The spin of six strongly repelling electrons on a seven-dot piece of the triangular lattice

The dots, with one orbital each, lie on a triangular grid:

 1   2   3
   4   5   6
         7

The 11 nearest-neighbour bonds are 1–2–3, 4–5–6–7, 1–4, 2–4, 2–5, 3–5, 3–6 and 5–7. The Hamiltonian is H = −t Σ hᵢⱼ + U Σ nᵢ↑nᵢ↓, where hᵢⱼ = Σσ (c†ᵢσ cⱼσ + h.c.) hops along a bond. Here t = −1, so energies are in units of |t|.

This finite Hubbard model holds six electrons, and E(S) is its lowest energy with total spin S. Which spin does the ground state have at large U, and from which U on can that be proved?

Each U that suffices for the proof is rounded up, as are bounds marked ≤, and any U up to which a trial state wins is rounded down. Ratios and percentages come from the printed numbers.

The one-electron levels are −1.8569, −1.7727, −1, −0.5586, 0.2012, 1.5930 and 3.3940. The fully polarized state fills the lowest six, for an energy of −3.3940 at any U. There is one hole, and the product of the matrix elements −t is positive around every loop, so Nagaoka's theorem puts that state among the lowest at U = ∞. Let T be the hopping, P project on states with no doubly occupied dot, and Q = 1 − P. At U = ∞ only PTP is left.

S | multiplets in P | in Q | lowest of T | lowest of PTP
0 | 35 | 455 | −9.2592 | −3.1932
1 | 63 | 525 | −8.8178 | −3.2828
2 | 35 | 105 | −6.8439 | −3.3460
3 | 7 | 0 | −3.3940 | −3.3940

The septet wins at U = ∞, and since that state feels no repulsion, its energy E* ≈ −3.3940 is an upper bound at every U. For another spin, let γ be the height of PTP above E*, and κ the depth of T below E*, so that Q(H − E*)Q ≥ U − κ. With B = QTP, the Schur complement shows that this spin lies above E* once U > κ + ‖B(PTP − E*)⁻¹B†‖, and more crudely once U > κ + ‖B‖²/γ. For S = 2 the crude value is about 3.4499 + 15.19/0.0480. Keeping all of QHQ gives the exact U at which the spin passes E*. Each value is rounded up and verified (0.4 s in all), and covers every larger U.

S | κ | γ | ‖B‖² | U that suffices: crude | with the resolvent | with all of QHQ
0 | 5.8652 | 0.2008 | 23.74 | 125 | 51.7 | 44.8
1 | 5.4238 | 0.1112 | 21.69 | 201 | 57.5 | 51
2 | 3.4499 | 0.0480 | 15.19 | 320 | 61 | 56.4

So the ground state is a septet for every U ≥ 56.4. The crude test asks for 5.7 times that, and the resolvent for 1.08 times. Trial states show where full polarization fails. Moving the top electron to the lowest orbital with its spin reversed gains 3.4499, and costs U times the double occupancy Σ⟨nᵢ↑⟩⟨nᵢ↓⟩ = 0.702×0.112 + 0.674×0.026 + 0.816×0.066 + 0.691×0.212 + 0.691×0.464 + 0.656×0.002 + 0.770×0.118 ≈ 0.709. A Gutzwiller factor g on the doubly occupied amplitudes trades one for the other.

g | ⟨T⟩ − E* ≤ | double occupancy ≤ | beats E* for U <
1 | −3.4498 | 0.70918 | 4.86
0.7 | −3.2725 | 0.54440 | 6.01
0.5 | −2.7782 | 0.37874 | 7.33
0.3 | −1.7124 | 0.17997 | 9.51
0.2 | −0.9284 | 0.08888 | 10.44
0.1 | −0.0307 | 0.02381 | 1.28
0.05 | 0.4290 | 0.00606 | never

The best state with one reversed spin beats E* up to U = 56.3. The threshold for full polarization therefore lies between 56.3 and 56.4. The table's best Gutzwiller state gets to 19% of the latter. Uncertified values of E(S) − E*, for the spins that depend on U, are:

U | S = 0 | S = 1 | S = 2
2 | −3.596 | −3.466 | −2.240
5 | −1.896 | −1.831 | −1.192
10 | −0.861 | −0.823 | −0.541
20 | −0.276 | −0.259 | −0.190
50 | 0.022 | −0.002 | −0.007
100 | 0.112 | 0.055 | 0.022
200 | 0.157 | 0.083 | 0.035

Other electron numbers N < 7 go the same way.

N | E* | other S | κ | γ | ‖B‖² | U with the resolvent | with all of QHQ
2 | −3.6296 (S = 1) | 0 | 0.0842 | 0.3111 | 14.51 | 4.04 | 0.32
3 | −4.6296 (S = 3/2) | 1/2 | 0.8569 | 0.1427 | 15.72 | 15.1 | 11.4
4 | −5.1882 (S = 2) | 0 | 2.0710 | 0.1299 | 22.01 | 37.4 | 32.7
4 | the same | 1 | 1.2983 | 0.0705 | 16.14 | 32.4 | 28.4
5 | −4.9870 (S = 5/2) | 1/2 | 3.2722 | 0.1437 | 22.65 | 35.8 | 30.5
5 | the same | 3/2 | 2.0581 | 0.0806 | 16.02 | 38.2 | 34